Exactly solvable pieces for the spin-1/2 Heisenberg model on the frustrated bilayer dice lattice, J = (1, −1/2, −1, 2/3)

Spins 1/2 sit on the infinite frustrated bilayer dice lattice. Its 2D cell has six sites (A1, A2, B1 to B4), and B1(−1,0) is B1 shifted by (−1,0) cells. Each cell's 27 bonds form four symmetry classes:
class 1, J₁ = 1: A1–B1, A1–B1(−1,0), A1–B1(−1,1), A1–B2, A1–B2(−1,0), A1–B2(0,−1), A2–B3, A2–B3(−1,0), A2–B3(0,−1), A2–B4, A2–B4(−1,0), A2–B4(−1,1) (in a layer, making separate nets)
class 2, J₂ = −1/2: B1–B4, B2–B3 (rungs, making dimers)
class 3, J₃ = −1: A1–A2 (rungs, making dimers)
class 4, J₄ = 2/3: A1–B3, A1–B3(−1,0), A1–B3(0,−1), A1–B4, A1–B4(−1,0), A1–B4(−1,1), A2–B1, A2–B1(−1,0), A2–B1(−1,1), A2–B2, A2–B2(−1,0), A2–B2(0,−1) (diagonals between the layers, making separate nets)
H = Σ J Sᵢ·Sⱼ counts each bond once, with ħ = 1. Bound the ground-state energy per site, e.

Decimal bounds are rounded outwards (lower ones down, upper ones up). Gaps and percentages come from the printed numbers.

Let cₖ be the mean of ⟨S·S⟩ over class k. The classes have 2, 1/3, 1/6 and 2 bonds per site, so e = 2c₁ − (1/6)c₂ − (1/6)c₃ + (4/3)c₄. An operator inequality on a small piece, averaged over its symmetry copies, constrains c₁, c₂, c₃ and c₄ in any state. Minimizing e under such constraints gives a lower bound. A piece's sites are numbered as listed, and a sum of spins shares its letter with its quantum number.

Single bonds allow −3/4 ≤ c₁, c₂, c₃, c₄ ≤ 1/4, so e ≥ −31/12, with the optimum c = (−3/4, 1/4, 1/4, −3/4).

Stars.
(a) On the six-arm star {A1, B1, B2, B1(−1,0), B2(−1,0), B2(0,−1), B1(−1,1)}, K = S₂+…+S₇ and T = S₁+K give S₁·K = (1/2)T(T+1) − (1/2)K(K+1) − 3/8, with minimum −2 at (K, T) = (3, 5/2) (next −3/2 at (2, 3/2), then −1 at (1, 1/2)). Its six bonds of class 1 give 6c₁ ≥ −2, which the last optimum's −9/2 violates.
(b) On the twelve-arm star {A1, B1, B2, B3, B4, B1(−1,0), B2(−1,0), B2(0,−1), B3(−1,0), B3(0,−1), B4(−1,0), B1(−1,1), B4(−1,1)}, K = S₂+…+S₁₃ and T = S₁+K give S₁·K = (1/2)T(T+1) − (1/2)K(K+1) − 3/8, with minimum −7/2 at (K, T) = (6, 11/2) (next −3 at (5, 9/2), then −5/2 at (4, 7/2)). Its six class-1 and six class-4 bonds give 6c₁ + 6c₄ ≥ −7/2, which the last optimum's −9 violates.
By c₂ ≤ 1/4, c₃ ≤ 1/4, (a) and (b), e = (1/6)(−c₂) + (1/6)(−c₃) + (1/9)(6c₁) + (2/9)(6c₁ + 6c₄) ≥ −1/24 − 1/24 − 2/9 − 7/9 = −13/12, now at c = (−1/3, 1/4, 1/4, −1/4).

Simplices.
(c) On the triangle {A1, B2, B3}, T = S₁+S₂+S₃ gives S₁·S₂ + S₁·S₃ + S₂·S₃ = (1/2)T(T+1) − 9/8, with minimum −3/4 at T = 1/2 (next 3/4 at 3/2). Its bonds 1–2 (class 1), 2–3 (class 2) and 1–3 (class 4) give c₁ + c₂ + c₄ ≥ −3/4, which the last optimum's −1/3 satisfies.
They gain nothing, as c = (−1/3, 1/4, 1/4, −1/4) still satisfies all 3 inequalities kept for these pieces. The others are c₁ + c₃ + c₄ ≥ −3/4, from equal weights on the triangle {A1, A2, B3}; and 2c₁ + c₂ + c₃ + 2c₄ ≥ −3/2, from equal weights on the tetrahedron {A1, A2, B2, B3}.

Complete multipartite pieces.
(d) On the square {A1, A1(1,0), B1, B2} (opposite corners first), K = S₁+S₂, L = S₃+S₄ and T = K+L give K·L = (1/2)T(T+1) − (1/2)L(L+1) − (1/2)K(K+1), with minimum −2 at (K, L, T) = (1, 1, 0) (next −1 at (1, 1, 1)). Its four bonds of class 1 give 4c₁ ≥ −2, which the last optimum's −4/3 satisfies.
They gain nothing, as c = (−1/3, 1/4, 1/4, −1/4) still satisfies all 9 inequalities kept for these pieces. The others aren't listed here.

Pieces with weighted inner bonds gain nothing, as c = (−1/3, 1/4, 1/4, −1/4) still satisfies all 166 inequalities kept for these pieces, which aren't listed here.

Trial states give upper bounds.
Put B1, B2, B3 and B4 down and A1 and A2 up in every cell. Then 12 of 12, 0 of 2, 0 of 1 and 12 of 12 bonds are antiparallel, so c = (−1/4, 1/4, 1/4, −1/4) and e ≤ −11/12 < −0.9166.
On each antiparallel bond, with i up and j down, now apply exp(−2iθ SˣᵢSʸⱼ), and write s = sin θ, u = cos θ. These gates commute, and a partner of spin S shortens a site's mean spin by u^(2S). Summing 2S over a site's partners gives m = 12 (A1, A2) and 6 (B1, B2, B3, B4). With g = uᵐ⁻¹, a gated bond's ⟨S·S⟩ is multiplied by gᵢgⱼ + s(gᵢ + gⱼ), and any other's by u^(2S) for each partner that its ends don't share:
  c₁ = −(1/4)u¹⁶ − (1/4)su⁵ − (1/4)su¹¹
  c₂ = 1/4
  c₃ = 1/4
  c₄ = −(1/4)u¹⁶ − (1/4)su⁵ − (1/4)su¹¹
At s = 0.12, c ≈ (−0.27924, 0.25, 0.25, −0.27924) and e ≤ −1.0141.

Each row keeps the pieces above it, except in the last column. Gaps run from the exact fractions above to the −1.0141 of the gated state, relative to its magnitude.
pieces added | inequalities kept for these pieces (the strongest for each left side) | e ≥ | gap | e ≥ from these and single bonds
single bonds | 8 | −2.5834 | 155% | −2.5834
stars | 25 | −1.0834 | 6.8% | −1.0834
simplices | 3 | −1.0834 | 6.8% | −1.9167
complete multipartite pieces | 9 | −1.0834 | 6.8% | −1.1945
pieces with weighted inner bonds | 166 | −1.0834 | 6.8% | −1.1945
The last column also rests on:
  12c₁ + 12c₄ ≥ −7, from equal weights on the complete bipartite graph of 2 + 12 sites {A1, A2, B1, B2, B3, B4, B1(−1,0), B2(−1,0), B2(0,−1), B3(−1,0), B3(0,−1), B4(−1,0), B1(−1,1), B4(−1,1)}
  6c₁ + 3c₃ + 6c₄ ≥ −13/4, from weights 2 (1–2, 1–3, 1–4, 1–5, 1–6, 1–7) and 1 (2–3, 4–5, 6–7) on the three-triangle windmill {B1, A1, A2, A1(1,0), A2(1,0), A1(1,−1), A2(1,−1)}
  42c₁ + 7c₃ + 6c₄ ≥ −57/4, from weights 7 (1–2, 1–3, 1–4, 1–5, 1–6, 1–7, 1–8) and 1 (2–3, 2–4, 2–5, 2–6, 2–7, 2–8) on the 8-site piece {A1, A2, B1, B2, B1(−1,0), B2(−1,0), B2(0,−1), B1(−1,1)}
  for simplices, e = (2/3)c₁ + (3/2)(−c₂) + (1/6)(−c₃) + (4/3)(c₁ + c₂ + c₄) ≥ −1/2 − 3/8 − 1/24 − 1 = −23/12
  for complete multipartite pieces, e = (1/6)(−c₂) + (1/6)(−c₃) + (1/6)(4c₁) + (1/9)(12c₁ + 12c₄) ≥ −1/24 − 1/24 − 1/3 − 7/9 = −43/36
  for pieces with weighted inner bonds, e = (1/6)(−c₂) + (49/54)(−c₃) + (11/54)(6c₁ + 3c₃ + 6c₄) + (1/54)(42c₁ + 7c₃ + 6c₄) ≥ −1/24 − 49/216 − 143/216 − 19/72 = −43/36
Of the inequalities kept in all rows together, 194 aren't printed above, as no bound in the table needs them.

So −1.0834 ≤ e ≤ −1.0141. The gated state leaves slack 0 in c₂ ≤ 1/4, 0 in c₃ ≤ 1/4, 0.3246 in (a) and 0.1491 in (b). Multiplied by 1/6, 1/6, 1/9 and 2/9, that is 0%, 0%, 52% and 48% of the gap of 0.0693. With e ≤ −1.0141, single bonds and the lettered inequalities force −0.334 ≤ c₁ ≤ −0.229; c₂ ≥ −0.166; c₃ ≥ −0.166; −0.354 ≤ c₄ ≤ −0.198.

Varying J₄ alone also uses:
  6c₄ ≥ −2, from equal weights on the six-arm star {A1, B3, B4, B3(−1,0), B3(0,−1), B4(−1,0), B4(−1,1)}
The bound is then a broken line:
J₄ | optimal c | e ≥
0 to 1 | (−1/3, 1/4, 1/4, −1/4) | −3/4 − (1/2)J₄
1 to 2 | (−1/4, 1/4, 1/4, −1/3) | −7/12 − (2/3)J₄